Testing 15 moments of five fermion modes

The c are fermion operators, and n = c†c. Does any state have these means?
  (a) ⟨n₁⟩ = 0.72, ⟨n₃⟩ = 0.76, ⟨n₄⟩ = 0.12, ⟨n₅⟩ = 0.12, ⟨n₁n₂⟩ = 0.54, ⟨n₁n₃⟩ = 0, ⟨n₂n₃⟩ = 0.26, ⟨n₂n₄⟩ = 0.04, ⟨n₃n₄⟩ = 0, ⟨n₃n₅⟩ = 0.1, ⟨n₄n₅⟩ = 0.04, ⟨n₅c†₁c₃⟩ = 0.2, ⟨n₅c†₃c₄⟩ = −0.2, ⟨c†₁c†₅c₄c₂⟩ = 0.04, ⟨c†₂c†₄c₅c₃⟩ = 0
  (b) ⟨n₁⟩ = 0.48, ⟨n₃⟩ = 0.5, ⟨n₄⟩ = 0.6, ⟨n₅⟩ = 0.4, ⟨n₁n₂⟩ = 0.1, ⟨n₁n₃⟩ = 0.24, ⟨n₂n₃⟩ = 0.36, ⟨n₂n₄⟩ = 0.46, ⟨n₃n₄⟩ = 0.36, ⟨n₃n₅⟩ = 0.04, ⟨n₄n₅⟩ = 0.2, ⟨n₅c†₁c₃⟩ = 0.4, ⟨n₅c†₃c₄⟩ = −0.14, ⟨c†₁c†₅c₄c₂⟩ = 0.12, ⟨c†₂c†₄c₅c₃⟩ = 0.04
  (c) ⟨n₁⟩ = 0.15, ⟨n₃⟩ = 0.3, ⟨n₄⟩ = 0.6, ⟨n₅⟩ = 0.65, ⟨n₁n₂⟩ = 0, ⟨n₁n₃⟩ = 0.1, ⟨n₂n₃⟩ = 0.05, ⟨n₂n₄⟩ = 0.15, ⟨n₃n₄⟩ = 0.1, ⟨n₃n₅⟩ = 0.05, ⟨n₄n₅⟩ = 0.2, ⟨n₅c†₁c₃⟩ = 0.1, ⟨n₅c†₃c₄⟩ = 0, ⟨c†₁c†₅c₄c₂⟩ = −0.1, ⟨c†₂c†₄c₅c₃⟩ = 0.35
  (d) ⟨n₁⟩ = 0.6, ⟨n₃⟩ = 0.36, ⟨n₄⟩ = 0.66, ⟨n₅⟩ = 0.14, ⟨n₁n₂⟩ = 0.12, ⟨n₁n₃⟩ = 0.08, ⟨n₂n₃⟩ = 0.18, ⟨n₂n₄⟩ = 0.62, ⟨n₃n₄⟩ = 0.18, ⟨n₃n₅⟩ = 0.02, ⟨n₄n₅⟩ = 0.08, ⟨n₅c†₁c₃⟩ = 0.08, ⟨n₅c†₃c₄⟩ = −0.24, ⟨c†₁c†₅c₄c₂⟩ = −0.02, ⟨c†₂c†₄c₅c₃⟩ = −0.18

(a) For A = x₁·c†₁c₃c₂ + x₂·c†₃c₄c₂ + x₃·c†₄c₅c₃ + x₄·n₅c₂ with real x, every state has ⟨A†A + AA†⟩ = xᵀMx ≥ 0 (the T2 condition). Here Mᵢⱼ is the real part of ⟨Oᵢ†Oⱼ + OⱼOᵢ†⟩, for the operators O in A. The given means are real, so the adjoint of each operator has the same mean:
  M₁₁ = ⟨n₁⟩ − ⟨n₁n₂⟩ − ⟨n₁n₃⟩ + ⟨n₂n₃⟩; M₁₂ = 0; M₁₃ = −⟨c†₁c†₅c₄c₂⟩; M₁₄ = ⟨n₅c†₁c₃⟩
  M₂₂ = ⟨n₃⟩ − ⟨n₂n₃⟩ + ⟨n₂n₄⟩ − ⟨n₃n₄⟩; M₂₃ = 0; M₂₄ = ⟨n₅c†₃c₄⟩
  M₃₃ = ⟨n₄⟩ − ⟨n₃n₄⟩ + ⟨n₃n₅⟩ − ⟨n₄n₅⟩; M₃₄ = −⟨c†₂c†₄c₅c₃⟩
  M₄₄ = ⟨n₅⟩
With the given numbers, M = [[0.44, 0, −0.04, 0.2], [0, 0.54, 0, −0.2], [−0.04, 0, 0.18, 0], [0.2, −0.2, 0, 0.12]]. No principal 2 × 2 minor is negative. Completing squares,
  50xᵀMx = (1/9)(−2x₁ + 9x₃)² + (1/27)(27x₂ − 10x₄)² + (2/837)(135x₁ + 31x₄)² − (6136/279)x₁².

The squared forms are independent, so a negative coefficient makes xᵀMx negative for some x, and no state has these means. For example, A = −2n₅c₂ + c†₁c₃c₂ − c†₃c₄c₂ demands ⟨n₁⟩ + ⟨n₃⟩ + 4⟨n₅⟩ − ⟨n₁n₂⟩ − ⟨n₁n₃⟩ + ⟨n₂n₄⟩ − ⟨n₃n₄⟩ − 4⟨n₅c†₁c₃⟩ + 4⟨n₅c†₃c₄⟩ ≥ 0, but 0.72 + 0.76 + 4·0.12 − 0.54 + 0.04 − 4·0.2 + 4·(−0.2) = −0.14.

(b) With the given numbers, M = [[0.5, 0, −0.12, 0.4], [0, 0.24, 0, −0.14], [−0.12, 0, 0.08, −0.04], [0.4, −0.14, −0.04, 0.4]]. Completing squares,
  50xᵀMx = (1/12)(12x₂ − 7x₄)² + (−3x₁ + 2x₃ − x₄)² + (1/16)(16x₁ + 17x₄)² − (151/48)x₄².

No state has these means: A = −n₅c₂ + c†₁c₃c₂ − c†₃c₄c₂ + c†₄c₅c₃ demands ⟨n₁⟩ + ⟨n₃⟩ + ⟨n₄⟩ + ⟨n₅⟩ − ⟨n₁n₂⟩ − ⟨n₁n₃⟩ + ⟨n₂n₄⟩ − 2⟨n₃n₄⟩ + ⟨n₃n₅⟩ − ⟨n₄n₅⟩ − 2⟨n₅c†₁c₃⟩ + 2⟨n₅c†₃c₄⟩ − 2⟨c†₁c†₅c₄c₂⟩ + 2⟨c†₂c†₄c₅c₃⟩ ≥ 0, but 0.48 + 0.5 + 0.6 + 0.4 − 0.1 − 0.24 + 0.46 − 2·0.36 + 0.04 − 0.2 − 2·0.4 + 2·(−0.14) − 2·0.12 + 2·0.04 = −0.02.

(c) With the given numbers, M = [[0.1, 0, 0.1, 0.1], [0, 0.3, 0, 0], [0.1, 0, 0.35, −0.35], [0.1, 0, −0.35, 0.65]]. Completing squares,
  20xᵀMx = 6x₂² + 2(x₁ + x₃ + x₄)² + (1/5)(5x₃ − 9x₄)² − (26/5)x₄².

No state has these means: A = −n₅c₂ + 2c†₁c₃c₂ − c†₄c₅c₃ demands 4⟨n₁⟩ + ⟨n₄⟩ + ⟨n₅⟩ − 4⟨n₁n₂⟩ − 4⟨n₁n₃⟩ + 4⟨n₂n₃⟩ − ⟨n₃n₄⟩ + ⟨n₃n₅⟩ − ⟨n₄n₅⟩ − 4⟨n₅c†₁c₃⟩ + 4⟨c†₁c†₅c₄c₂⟩ − 2⟨c†₂c†₄c₅c₃⟩ ≥ 0, but 4·0.15 + 0.6 + 0.65 − 4·0.1 + 4·0.05 − 0.1 + 0.05 − 0.2 − 4·0.1 + 4·(−0.1) − 2·0.35 = −0.1.

(d) With the given numbers, M = [[0.58, 0, 0.02, 0.08], [0, 0.62, 0, −0.24], [0.02, 0, 0.42, 0.18], [0.08, −0.24, 0.18, 0.14]]. Completing squares,
  50xᵀMx = (1/31)(31x₂ − 12x₄)² + (1/21)(x₁ + 21x₃ + 9x₄)² + (1/12768)(608x₁ + 75x₄)² − (36619/18848)x₄².

No state has these means: A = 2n₅c₂ + c†₃c₄c₂ − c†₄c₅c₃ demands ⟨n₃⟩ + ⟨n₄⟩ + 4⟨n₅⟩ − ⟨n₂n₃⟩ + ⟨n₂n₄⟩ − 2⟨n₃n₄⟩ + ⟨n₃n₅⟩ − ⟨n₄n₅⟩ + 4⟨n₅c†₃c₄⟩ + 4⟨c†₂c†₄c₅c₃⟩ ≥ 0, but 0.36 + 0.66 + 4·0.14 − 0.18 + 0.62 − 2·0.18 + 0.02 − 0.08 + 4·(−0.24) + 4·(−0.18) = −0.08.